A particle in a convex pentagon

The vertices are A(0, 0), B(9, 1), C(8, 3), D(2, 6) and E(0, 5). Bound the lowest eigenvalue λ of the continuum −∇² with hard walls.

Bounds are rounded outwards (lower ones down, upper ones up), and mean energies are rounded up. Gaps and errors come from the printed bounds.

Each side has a linear function d that vanishes on it, and a point's distance from it is d/|∇d|.

side | function | length | value at (3, 3) | length/distance
AB | d₁ = 9y − x | √82 | 24 | 41/12
BC | d₂ = 19 − 2x − y | √5 | 10 | 1/2
CD | d₃ = 14 − x − 2y | 3√5 | 5 | 3
DE | d₄ = x + 10 − 2y | √5 | 7 | 5/7
EA | d₅ = x | 5 | 3 | 5/3

The area is S = 35.5, the perimeter P = 25.236, and the last column adds up to Q = 9.2976. As 2d₁ + 9d₃ + 11d₅ = 126, the inradius is R ≤ 126/(2√82 + 9√5 + 11) ≤ 2.560. With j = 2.4048255… the first zero of J₀, the classical inequalities for convex regions give:

name | inequality | bound
Hersch | λ ≥ (π/2R)² | 0.3764
Makai | λ ≥ (πP/4S)² | 0.3117
Faber–Krahn | λ ≥ πj²/S | 0.5117
Pólya–Szegő | λ ≤ j²Q/2S | 0.7574
Pólya | λ ≤ (πP/2S)² | 1.247

Next, |∇ψ|² = (1/11)(∂xψ − 3∂yψ)² + (1/2)(∂xψ)² + (1/22)(3∂xψ + 2∂yψ)². The longest chords in these directions are (13/7)×(1, −3) (between D and (27/7, 3/7)), 9×(1, 0) (between B and (0, 1)) and 2×(3, 2) (between A and (6, 4)). On a chord t×v, the squared derivative along v costs at least π²/t², so λ ≥ π²(49/1859 + 1/162 + 1/88) ≥ 0.4332.

Barta's bound is the infimum of −∇²φ/φ for a positive φ. With φ = d₁ d₂^0.2 d₃^0.8 d₄^0.3 d₅^0.9 that ratio is

0.8/d₂² + 0.8/d₃² + 1.05/d₄² + 0.09/d₅² + 2.8/(d₁d₂) + 27.2/(d₁d₃) + 11.4/(d₁d₄) + 1.8/(d₁d₅) − 1.28/(d₂d₃) + 0.72/(d₂d₅) − 1.44/(d₃d₄) + 1.44/(d₃d₅) − 0.54/(d₄d₅).

Exact Bernstein coefficients on 14 triangles show it to be at least 0.42. At (2.4, 2.9), where d = (23.7, 11.3, 5.8, 6.6, 2.4), it is 0.4214. This bound is below Faber–Krahn's.

Crouzeix–Raviart elements prove λ₂ ≥ 1.24, so Temple's bound is mean − variance/(1.24 − mean). The trial states are d₁d₂d₃d₄d₅ times a polynomial. The mean energy and variance below belong to the polynomial that is best for Temple, and Rayleigh's upper bound has its own.

degree | terms | mean | variance | Temple | Rayleigh | gap/Rayleigh | time
0 | 1 | 0.8001 | 0.509 | no bound | 0.8001 | – | 7 ms
1 | 3 | 0.66513 | 0.0508 | 0.5767 | 0.6599 | 13% | 8 ms
2 | 6 | 0.6528 | 0.0282 | 0.6047 | 0.6505 | 7.0% | 10 ms
4 | 15 | 0.65734 | 0.0217 | 0.6200 | 0.6482 | 4.4% | 20 ms
6 | 28 | 0.6525 | 0.0135 | 0.6295 | 0.6476 | 2.8% | 30 ms
8 | 45 | 0.6500 | 0.00936 | 0.6341 | 0.647466 | 2.1% | 50 ms

Lehmann–Goerisch with 666 quintic finite-element functions gives 0.6473768 ≤ λ ≤ 0.6473772. Measured from the latter, Temple's error at degree 8 is about 150 times Rayleigh's. At C, with 143.1°, ψ grows as r^1.26, but these polynomials as r².